Anticommutation bounds for the Kitaev–Ising model on a ring of 9 with one edge capped

With Pauli matrices X, Y, Z on 10 sites, H is the sum of
−ZᵢZⱼ − 2XᵢXⱼ on i–j = 1–10, 2–3, 8–9
−ZᵢZⱼ − 2YᵢYⱼ on i–j = 1–2, 4–5, 6–7
−3ZᵢZⱼ on i–j = 1–9, 2–10, 3–4, 5–6, 7–8
Bound its lowest eigenvalue E₀.

Bounds, including those on the stars' eigenvalues, are rounded outwards (lower ones down, upper ones up). Percentages come from the printed bounds.

The 17 terms alone give E₀ ≥ −6×1 − 6×2 − 5×3 = −33. If strings P anticommute in pairs, (Σ cP)² = Σ c². Split H into such groups, and add up their minima:
  −2X₁X₁₀ − 2Y₁Y₂ − 3Z₂Z₁₀ ≥ −√17
  −2X₂X₃ − 3Z₃Z₄ ≥ −√13
  −2X₈X₉ − 3Z₁Z₉ ≥ −√13
  −2Y₄Y₅ − 3Z₅Z₆ ≥ −√13
  −2Y₆Y₇ − 3Z₇Z₈ ≥ −√13
  the 6 terms left, one by one, ≥ −6
So E₀ ≥ −6×1 − √17 − 4×√13 ≥ −24.546.

Halving some terms between two groups does better:
  −2X₁X₁₀ − Y₁Y₂ − 3Z₁Z₉ ≥ −√14
  −X₂X₃ − Z₁Z₂ ≥ −√2
  −X₂X₃ − Y₁Y₂ − 3Z₂Z₁₀ ≥ −√11
  −2X₈X₉ − 3Z₇Z₈ ≥ −√13
  −2Y₄Y₅ − 3Z₃Z₄ ≥ −√13
  −2Y₆Y₇ − 3Z₅Z₆ ≥ −√13
  the 5 terms left, one by one, ≥ −5
So E₀ ≥ −5×1 − √14 − √2 − √11 − 3×√13 ≥ −24.290.

Or split H into stars, each with half of each of one site's bonds. Their lowest eigenvalues are at least −2.95 for {1,2} and −2.303 for {3…10}, so E₀ ≥ −24.324.

From above, take a stabilizer state with Z₁Z₁₀ = Z₂Z₃ = Z₈Z₉ = Z₁Z₂ = Z₄Z₅ = Z₆Z₇ = Z₁Z₉ = Z₃Z₄ = Z₅Z₆ = +1. Then Z₂Z₁₀ = Z₁Z₁₀·Z₁Z₂ = +1 and Z₇Z₈ = Z₂Z₃·Z₈Z₉·Z₁Z₂·Z₄Z₅·Z₆Z₇·Z₁Z₉·Z₃Z₄·Z₅Z₆ = +1. The other 6 terms average 0, as each anticommutes with one of these (X₁X₁₀ with Z₁Z₂, X₂X₃ with Z₁Z₂, X₈X₉ with Z₁Z₉, Y₁Y₂ with Z₁Z₁₀, Y₄Y₅ with Z₃Z₄, Y₆Y₇ with Z₅Z₆). So E₀ ≤ −5×3 − 6×1 = −21.

Diagonalization certifies −22.91816 ≤ E₀ ≤ −22.91815. Relative to that upper bound, the groups are 6.0% off, the stars 6.1% and the stabilizer state 8.4%. A moment bound minimizes ⟨H⟩ requiring only ⟨O†O⟩ ≥ 0, for O in the span of 1 and:
  the 30 single Paulis (63 moments after symmetry): no gain over −33
  the 17 terms, knowing only which anticommute (Lovász): E₀ ≥ −24.099, 5.2% off
  the terms, with their true products (132 moments): E₀ ≥ −24.095, 5.1% off
  + all strings on a site or bond (370 moments): E₀ ≥ −23.309, 1.7% off
  + products of touching terms (640 moments, 0.2 s): E₀ ≥ −22.930, 0.052% off
  + products of any two terms (1925 moments, 3 s): E₀ ≥ −22.91816, <0.001% off

Uncertified means of each type of term:
term | Lovász | last relaxation | a ground state
ZZ on 1–10, 2–3, 8–9 | 0.983 | 0.981 | 0.981
XX | 0.513 | 0.346 | 0.346
ZZ on 1–2, 4–5, 6–7 | 0.956 | 0.967 | 0.967
YY | 0.438 | 0.331 | 0.331
ZZ on 1–9, 2–10, 3–4, … | 0.838 | 0.867 | 0.867